²¹¹Pb in the g9/2–i11/2–j15/2 shell model with a contact force

²¹¹Pb is modelled as three neutrons outside an inert ²⁰⁸Pb core, in the finite basis of the orbits 1g9/2, 0i11/2 and 0j15/2 at ε = 0, 0.8 and 1.4 MeV. They interact only through the contact force −C b³ δ(r₁ − r₂), for oscillator orbitals of length b, with C = 60 MeV. Bound the ground-state energy E, the lowest of 492 levels.

Bounds are rounded outwards (lower ones down, upper ones up). Gaps come from the printed numbers, and each set of other percentages is rounded to sum to 100%, counting any unlisted rest.

Diagonal elements of the interaction V, in MeV:
g9/2–g9/2, J = 0, 2, 4, 6, 8: −2.06, −0.50, −0.26, −0.15, −0.08
g9/2–i11/2, J = 1…10: 0, −0.03, 0, −0.06, 0, −0.10, 0, −0.16, 0, −0.39
g9/2–j15/2, J = 3…12: −0.81, 0, −0.33, 0, −0.20, 0, −0.13, 0, −0.07, 0
i11/2–i11/2, J = 0, 2, 4, 6, 8, 10: −2.42, −0.59, −0.32, −0.20, −0.13, −0.07
i11/2–j15/2, J = 2…13: 0, −0.05, 0, −0.09, 0, −0.14, 0, −0.21, 0, −0.32, 0, −0.74
j15/2–j15/2, J = 0, 2, 4, 6, 8, 10, 12, 14: −2.80, −0.69, −0.38, −0.25, −0.18, −0.13, −0.09, −0.05
Between J = 0 pairs in g9/2, i11/2, j15/2, V ≈ [−2.06, −1.17, −1.30; −1.17, −2.42, −2.51; −1.30, −2.51, −2.80].

Average over all determinants of (g9/2)³. Pair counts times means of the unrounded V are 3·(−0.229) for g9/2–g9/2. With Σε = 0, this centroid gives E ≤ −0.68.

H is the sum over 3 pairs of V + (ε₁ + ε₂)/2, whose lowest eigenvalues are at least −5.046 (J = 0⁺), −1.043 (J = 0⁺), −0.801 (J = 2⁺) and −0.334 (J = 4⁺). So E ≥ 3·(−5.046) ≥ −15.14. By Sasaki's bound one pair state holds at most (3 − 1)/2 = one pair, so filling the multiplets gives E ≥ 1·(−5.046) + 1·(−1.043) + 1·(−0.801) ≥ −6.89.

Minimizing ⟨H⟩ over two-body density matrices that obey necessary conditions gives a lower bound. Coupled to good angular momentum, the matrix has 91 entries. D, Q and G require ⟨O†O⟩ ≥ 0 for O = aa, a†a† and a†a, and T1 and T2 require ⟨O†O + OO†⟩ ≥ 0 for a†a†a† and a†a†a, in blocks labelled by the rank and parity of O. Where a row's optimum clearly violates a block not yet imposed, one is named.
conditions | blocks, largest size | E ≥ | gap | violated eigenvalue | time
D | 25, 4 | −15.14 | 304% | G(1⁺): −0.095 | 20 ms
DQ | 50, 4 | −15.14 | 304% | G(1⁺): −0.095 | 60 ms
DG | 53, 5 | −6.45 | 61% | – | 90 ms
DQG | 78, 5 | −6.45 | 61% | – | 0.1 s
+T1 | 117, 24 | −6.45 | 61% | – | 0.6 s
+T2 | 160, 73 | −6.45 | 61% | – | 7 s
From above, Hartree–Fock (0.1 s) gives −1.16 and diagonalization in the better parity sector (249 states, 20 ms) gives −4.26. So −6.45 ≤ E ≤ −4.26 MeV, with the lower bound from the DG row, whose own certificate isn't printed. Gaps to that upper bound are shares of 3.58 MeV, the trial state's gain below the centroid.

In the trial state, the DQG certificate's squares make up its gap of 2.19 MeV (G 100%, D under 1%). Of its 28 G blocks, these matter most. Listed, from unrounded values, are the lowest eigenvalue at the DQ optimum, the MeV lost if the block is dropped, its squares' value in the trial state, and the main transitions in its leading square.
block | eigenvalue | loss | value | transitions
(1⁺) | −0.09 | 0.096 | 0.22 | 75% j15/2→j15/2, 17% g9/2→g9/2
(7⁺) | −0.09 | 0.013 | 0.33 | 60% j15/2→j15/2, 38% g9/2→g9/2

The orbits' occupations (uncertified), and the number of pairs in the fullest J = 0 state, with I the total spin:
optimum | g9/2 | i11/2 | j15/2 | pairs | ⟨I²⟩
DQ | 0.77 | 1.14 | 1.10 | 3.00 | −129.6
DQG | 1.12 | 1.03 | 0.84 | 1.46 | 0.0
+T1 | 1.12 | 1.03 | 0.84 | 1.46 | 0.0
+T2 | 1.12 | 1.03 | 0.85 | 1.46 | 0.0
Hartree–Fock | 3.00 | <0.001 | 0 | 0.20 | 23.7
diagonalization | 1.67 | 0.74 | 0.59 | 0.93 | 24.8
The +T2 optimum is still no state, as an odd number of nucleons has ⟨I²⟩ ≥ 3/4.

With ⟨H⟩ ≤ −4.26 added, the last rung proves that the lowest state has, on average, 0.00 to 2.85 nucleons in g9/2, 0.00 to 2.58 in i11/2 and 0.00 to 2.34 in j15/2. So g9/2 holds at least 0.15 fewer than the 3 of simple filling.